Zero-point isotope shift between ⁷⁵As¹⁴N and ⁷⁵As¹⁵N

The ¹Σ⁺ state of ⁷⁵As¹⁴N, not rotating, is modelled in cm⁻¹ on the whole line by

H = −5.71542 d²/dx² + V, V = 49070y² + 2300y³ + 900y⁴ − 1000y⁵, y = 1 − e⁻ˣ < 1.

Here x = 2(r − 1.638) for a bond length r in Å, and the reduced mass 11.798 u gives the kinetic coefficient K = 5.71542. V was fitted to CCSD(T)/def2-TZVPP energies from 1.43 to 1.88 Å (rms error 2 cm⁻¹ about its unrounded minimum) and made to keep a single well outside that range; the rounded numbers define H.

For ⁷⁵As¹⁵N (reduced mass 12.4979 u) V is the same and K = 5.39535. With E(K) the lowest eigenvalue, bound Δ = E(5.71542) − E(5.39535), and the rms spread of r in ⁷⁵As¹⁴N. All claims are about this model, not about experiment.

Bounds, including derived ones and any figure marked "at least", are rounded outwards (lower ones down, upper ones up). Percentages of Δ come from the printed bounds, and ⟨V⟩ is the printed upper bound less the kinetic energy.

Sturm's theorem gives V ≥ 48265(y + 0.00024)² − 0.17, a Morse curve, so at each K used below

E(K) ≥ 1.00024√(48265K) − K/4 − 0.17.

This is 523.74 for ⁷⁵As¹⁴N and 508.90 for ⁷⁵As¹⁵N. The state exp(−px − be⁻ˣ) has kinetic energy Kp/2. For ⁷⁵As¹⁴N, p = 92.23 and b = 92.7 give 263.56659 and ⟨V⟩ ≈ 264.72457, so E ≤ 528.29116, with energy variance 4.884. For ⁷⁵As¹⁵N, p = 94.93 and b = 95.4 give 256.09029 and ⟨V⟩ ≈ 257.23087, so E ≤ 513.32116, with energy variance 4.441. From V ≥ 48000y², the next levels are at least 1558 and 1514. Temple's inequality subtracts 4.884/1029.7 and 4.441/1000.7, leaving the lower bounds 528.28641 and 513.31671.

Subtracting gives 10.4 ≤ Δ ≤ 19.4 with the Morse bound. But H is linear in K, so E(K) is concave, and the slope Δ/0.32007 lies between those of chords reaching a distance h further out on either side, to fictitious masses. Errors in E are then multiplied by 0.32007/h, while curvature costs more as h grows. With h = 0.8, the Morse formula gives E(6.51542) ≥ 559.1 and E(4.59535) ≥ 469.74, so

(559.1 − 528.29116)/0.8 ≤ Δ/0.32007 ≤ (513.32116 − 469.74)/0.8, or 12.3 ≤ Δ ≤ 17.5.

The table repeats this with three grades of bound on E, each also calculated at the fictitious masses. The last multiplies the trial state by a sextic in y (4 ms per mass), which gives [528.289566, 528.289567] and [513.319659, 513.319660] for the two real ones.

Δ from | Morse | Temple | Temple, 7 functions
subtraction | [10.4, 19.4] | [14.9652, 14.9745] | [14.969906, 14.969908]
h = 3 | [12.5, 18.6] | [13.1, 18.3] | [13.1, 18.3]
h = 0.8 | [12.3, 17.5] | [14.2, 15.9] | [14.2, 15.9]
h = 0.2 | [7, 23] | [14.62, 15.35] | [14.62, 15.34]
h = 0.05 | [−15, 44] | [14.69, 15.26] | [14.72, 15.23]
h = 0.01 | [−131, 157] | [14.60, 15.35] | [14.74, 15.20]

With the Morse bound, chords at h = 0.8 narrow the width from 60% of Δ to 35%. With Temple's, subtraction (0.062% of Δ) beats the best chords (3.8%, at h = 0.05). With 7 functions, subtraction (1.3×10⁻⁵% of Δ) beats the best chords (3.1%, at h = 0.01). The table's best ends give 14.969906 ≤ Δ ≤ 14.969908 cm⁻¹. The harmonic rule √49070·(√5.71542 − √5.39535) = 15.04219 is too high by at least 0.072; less the Morse term 0.32007/4 it is 14.96217, too low by at least 0.0077.

The slope dE/dK is ⟨−d²/dx²⟩. Chords to K = 5.71542 ± 0.006, with 11 functions, put it between 46.0911 and 46.1155, so Heisenberg's inequality gives Var x ≥ 1/(4·46.1155). In the other direction, the sum rule Σₙ(Eₙ − E₀)|x₀ₙ|² = 5.71542 gives Var x ≤ 5.71542/(E₁ − E₀). From V ≥ 48400(y + 0.002)² − 11, E₂ ≥ 2588, and Lehmann's method with 10 functions proves E₁ − E₀ ≥ 1048.78. Dividing by the scale 2 Å⁻¹, the rms spread of r in ⁷⁵As¹⁴N lies in [3.6814, 3.6911] pm. A grid solution has 3.6865 pm, with 0.50% of the sum rule beyond n = 1 (both uncertified). The harmonic value 3.67293 pm is too low by at least 0.0084 pm.

Gaps and ratios use the printed bounds unless stated. Intermediate decimals and uncertified values are each rounded from full precision.